A one-dimensional cluster A₂BC with contact forces

The real line holds two bosons A of mass 1, one particle B of mass 3 and one particle C of mass 1. H = Σpᵢ²/2mᵢ + Σgᵢⱼδ(xᵢ − xⱼ) over six pairs (ħ = 1), where g(AA) = −1, g(AB) = −4, g(AC) = −3 and g(BC) = −2. Is A₂BC stable, and where is the bottom E of its spectrum?

Decimal bounds, including those on the margin of stability, are rounded outwards (lower ones down, upper ones up). Percentages come from the printed bounds.

A pair of reduced mass μ has the cusp exp(−κ|x|), with κ = −μg: κ(AA) = 1 × 1/2 = 1/2, κ(AB) = 4 × 3/4 = 3, κ(AC) = 3 × 1/2 = 3/2 and κ(BC) = 2 × 3/4 = 3/2. So A₂ is bound at −½ × 1/2 × 1 = −1/4, AB is bound at −½ × 3 × 4 = −6, AC is bound at −½ × 3/2 × 3 = −9/4 and BC is bound at −½ × 3/2 × 2 = −3/2.

Hall–Post: the internal kinetic energy is the sum of the pairs' relative ones with weights (mᵢ + mⱼ)/6, and each weight divides that pair's energy. That gives E ≥ −(1/4)/(1/3) − 2 × 6/(2/3) − 2 × (9/4)/(1/3) − (3/2)/(2/3) = −69/2 = −34.5000.

Barta: E is at least the least Hψ/ψ of any positive ψ. The product ψ of the six cusps cancels every δ, and decays in each gap at the rate a = Σκ of the pairs spanning it. With vᵢ = −∂ᵢ ln ψ/mᵢ, the six orderings up to reflection have
ordering | a | v | Hψ/ψ = −Σ½mv² | probability
AABC | 5, 9, 9/2 | −5, −4, 3/2, 9/2 | −25/2 − 8 − 27/8 − 81/8 = −34 | 65/389
AACB | 5, 9, 15/2 | −5, −4, 3/2, 5/2 | −25/2 − 8 − 9/8 − 75/8 = −31 | 39/389
ABAC | 5, 13/2, 9/2 | −5, −1/2, 2, 9/2 | −25/2 − 3/8 − 2 − 81/8 = −25 | 90/389
ABCA | 5, 13/2, 5 | −5, −1/2, 3/2, 5 | −25/2 − 3/8 − 9/8 − 25/2 = −53/2 | 81/389
ACAB | 5, 13/2, 15/2 | −5, −3/2, −1, 5/2 | −25/2 − 9/8 − 1/2 − 75/8 = −47/2 | 54/389
BAAC | 15/2, 13/2, 9/2 | −5/2, 1, 2, 9/2 | −75/8 − 1/2 − 2 − 81/8 = −22 | 60/389
The least value, in AABC, proves E ≥ −34. The probabilities go as 1/Πa, and averaging gives E ≤ −20809/778 ≤ −26.7467.

The v need not be a gradient. Squaring ∂ᵢ + mᵢvᵢ proves E ≥ −max Σ½mv² whenever the separation speeds of two neighbours, before and after their exchange, add up to at least −2g: 2 for AA, 8 for AB, 6 for AC and 4 for BC. The optimum rounds to this, with v reversed and negated in mirror images.
ordering | v | Σ½mv²
AABC | −4.5, −3.5, 1.33, 4.02 | 26.98355
AACB | −4.67, −3.67, 1.1, 2.41 | 26.95605
ABAC | −4.87, −0.76, 2.41, 4.76 | 26.9577
ABCA | −4.98, −0.54, 1.46, 5.11 | 26.95945
ACAB | −5.18, −2.08, −0.85, 2.71 | 26.9568
BAAC | −2.76, 1.13, 2.13, 5.03 | 26.98375
In ABAC, for instance, AB has 4.11 + 3.89 = 8 with BAAC, BA has 3.17 + 4.83 = 8 with AABC and AC has 2.35 + 3.65 = 6 with ABCA. Hence E ≥ −26.98375.

For an upper bound, let the rate in a gap depend freely on the two groups that it separates: a = 4.9 for A–ABC, 7.8 for B–A₂C, 4.5 for C–A₂B, 8.6 for A₂–BC and 6.8 for AB–AC.
ordering | probability, rounded to sum to 1 | v | Σ½mv² | contacts Σga
AABC | 0.1809 | −4.9, −3.7, 41/30, 4.5 | 31.78 | −4.9 − 34.4 − 9 = −48.3
AACB | 0.1044 | −4.9, −3.7, 0.8, 2.6 | 29.31 | −4.9 − 25.8 − 15.6 = −46.3
ABAC | 0.2288 | −4.9, −19/30, 2.3, 4.5 | 25.38 | −19.6 − 27.2 − 13.5 = −60.3
ABCA | 0.2101 | −4.9, −19/30, 1.9, 4.9 | 26.42 | −19.6 − 13.6 − 14.7 = −47.9
ACAB | 0.1320 | −4.9, −1.9, −1, 2.6 | 24.45 | −14.7 − 20.4 − 31.2 = −66.3
BAAC | 0.1438 | −2.6, 1, 2.3, 4.5 | 23.41 | −31.2 − 6.8 − 13.5 = −51.5
The unrounded entries give E ≤ −26.8304, and sums of 3, 8 and 24 such functions, with identical particles told apart and then symmetrized, give −26.8521, −26.8838 and −26.8920 (1.1 s).

Against E ≤ −26.8920, relative gaps are 28% for Hall–Post, 26% for Barta and 0.28% for the unrounded v, whose bound is −26.9664 (20 ms). Uncertified, the optimum's multipliers (and the trial state) give probability 0.223 (0.228) to ABAC, 0.208 (0.206) to ABCA and 0.200 (0.188) to AABC, the trial state's three likeliest orderings, while ⟨δ⟩ is 2.36 (2.37) for AA, 3.72 (3.71) for AB, 2.65 (2.62) for AC and 2.97 (3.02) for BC.

The same bound on the fragments gives thresholds of at least −13.9066 for C + A₂B, at least −12.5357 for A + ABC, −33/4 for AB + AC, at least −5.8196 for B + A₂C and −7/4 for A₂ + BC. So A₂BC is stable, by at least 12.9854, or about 48% of |E|.